Closed-form bounds for a C₂₁H₁₅ radical with four hexagons in the Hubbard model

The molecule is C₂₁H₁₅, with the SMILES [CH2]c1ccc2c(ccc3ccc4ccccc4c32)c1C=C. Its 21 carbons, numbered in that order, have one π orbital each, and the 24 bonds are 1–2–…–18, 19–20–21, 2–19, 5–18, 6–19, 9–18 and 12–17. The Hamiltonian is H = −t Σ hᵢⱼ + U Σ nᵢ↑nᵢ↓, where hᵢⱼ = Σσ (c†ᵢσ cⱼσ + h.c.) hops along a bond. Here t = 1 and U = 6, so energies are in units of t.

We bracket E₀, the lowest energy of this finite lattice model with 21 π electrons, from the bond graph and its spectrum. Working figures are rounded, while bounds come from interval arithmetic.

Bounds are rounded outwards (lower ones down, upper ones up), and working figures to the nearest. Gaps and percentages come from the printed bounds.

The graph is bipartite, with the 11 atoms 1, 3, 5, 7, 9, 11, 13, 15, 17, 19 and 21 on one sublattice and 10 on the other, so by Lieb's theorem the ground state has spin 1/2. Its adjacency matrix A has one zero eigenvalue, and the others are ±x, where y = x² solves y¹⁰ − 24y⁹ + 241y⁸ − … + 147 = 0. So x = 2.5328, 2.2367, 1.8636, 1.5441, 1.4708, 1.2381, 1.1903, 0.9308, 0.6543 and 0.5634. Dropping the repulsion gives E₀ ≥ −2Σx ≥ −28.450.

At half filling the repulsion equals 3Σ(nᵢ − 1)². Shared equally among each atom's bonds, it leaves 24 dimers, whose lowest states are singlets at w/2 − √(w²/4 + 4), with w the mean of 6/degree over the two ends.

degrees | bonds | w | energy ≥
1 and 2 | 1 | 9/2 | −0.7604
1 and 3 | 1 | 4 | −0.8285
2 and 2 | 6 | 3 | −1.0000
2 and 3 | 9 | 5/2 | −1.1085
3 and 3 | 7 | 2 | −1.2361

These add up to −26.2181. Give each atom all of its repulsion and half of each hop. Its d neighbours act as one orbital with hopping √d/2, so that star's lowest energy is 1.5 − √(2.25 + d). With two of degree 1, 11 of degree 2 and eight of degree 3, E₀ ≥ −2×0.3028 − 11×0.5616 − 8×0.7913 = −13.1136.

Langer and Mattis's bound splits H − 31.5 by spin, into two copies of Tσ + 1.5Σsᵢ(nᵢσ − ½), where Tσ is one spin's hopping and sᵢ = 2nᵢ,−σ − 1 = ±1 is conserved. With s the diagonal matrix of those signs, each is at least −½tr√(A² + 2.25 − 1.5(As + sA)). Changing sign on one sublattice reverses only the last term, so by concavity it can be dropped:
E₀ ≥ 31.5 − tr√(A² + 2.25) ≈ 31.5 − 2(2.9437 + 2.6931 + 2.3923 + 2.1527 + 2.1008 + 1.9450 + 1.9149 + 1.7653 + 1.6365 + 1.6023) − 1.5 = −12.2932, and the certified bound is E₀ ≥ −12.294.

For upper bounds, let the two spins fill the negative levels of −A with opposite staggered potentials ±Δ. At Δ = 2.6, with ω = √(x² + Δ²), each eigenvalue ±x contributes −x²/ω to the hopping energy and Δ/ω to the total staggered moment.

x | eigenvalues | ω | x²/ω | Δ/ω
2.5328 | 2 | 3.6297 | 1.7674 | 0.7163
2.2367 | 2 | 3.4297 | 1.4587 | 0.7581
1.8636 | 2 | 3.1989 | 1.0857 | 0.8128
1.5441 | 2 | 3.0239 | 0.7885 | 0.8598
1.4708 | 2 | 2.9872 | 0.7242 | 0.8704
1.2381 | 2 | 2.8797 | 0.5323 | 0.9029
1.1903 | 2 | 2.8595 | 0.4955 | 0.9092
0.9308 | 2 | 2.7616 | 0.3137 | 0.9415
0.6543 | 2 | 2.6811 | 0.1597 | 0.9698
0.5634 | 2 | 2.6603 | 0.1193 | 0.9773
0.0000 | 1 | 2.6000 | 0.0000 | 1.0000

The hopping energy is −14.8900, and the moment per atom is m = 0.87791. Each atom's double occupancy is (1 − mᵢ²)/4, and uneven moments only lower the total, so this spin-density wave's repulsion is at most 31.5(1 − m²) ≈ 7.2221, and E₀ ≤ −7.667. A self-consistent unrestricted determinant reaches −7.695, with |n↑ − n↓| = 0.95 (1), 0.94 (21), 0.89 (3, 4, 7, 8, 10, 11, 13, 14, 15, 16, 20), 0.85 (18, 19) and 0.84 (2, 5, 6, 9, 12, 17) on the atoms in brackets.

A product of singlets puts the six-electron ground state on the hexagons {2, 3, 4, 5, 6, 19} and {9, 10, 11, 12, 17, 18} (at most −2.6485 each) and the two-electron one on 7–8, 13–14, 15–16 and 20–21 (3 − √13 = −0.6056 each), and leaves one electron on atom 1. The other eight bonds average to zero, so E₀ ≤ −7.719.

With the product of singlets, −12.294 ≤ E₀ ≤ −7.719, a gap of 59% of that state's binding energy from separate atoms. Redoing the closed-form constructions at other U gives:

U | E₀ ≥ | ≤ spin-density wave | ≤ product of singlets | gap to the best of these
0.5 | −26.086 | −25.830 | −21.612 | 0.99%
1 | −23.985 | −23.219 | −19.448 | 3.3%
2 | −20.479 | −18.075 | −15.763 | 13%
4 | −15.523 | −10.980 | −10.651 | 41%
8 | −10.077 | −5.854 | −5.984 | 68%
16 | −5.680 | −2.981 | −3.105 | 83%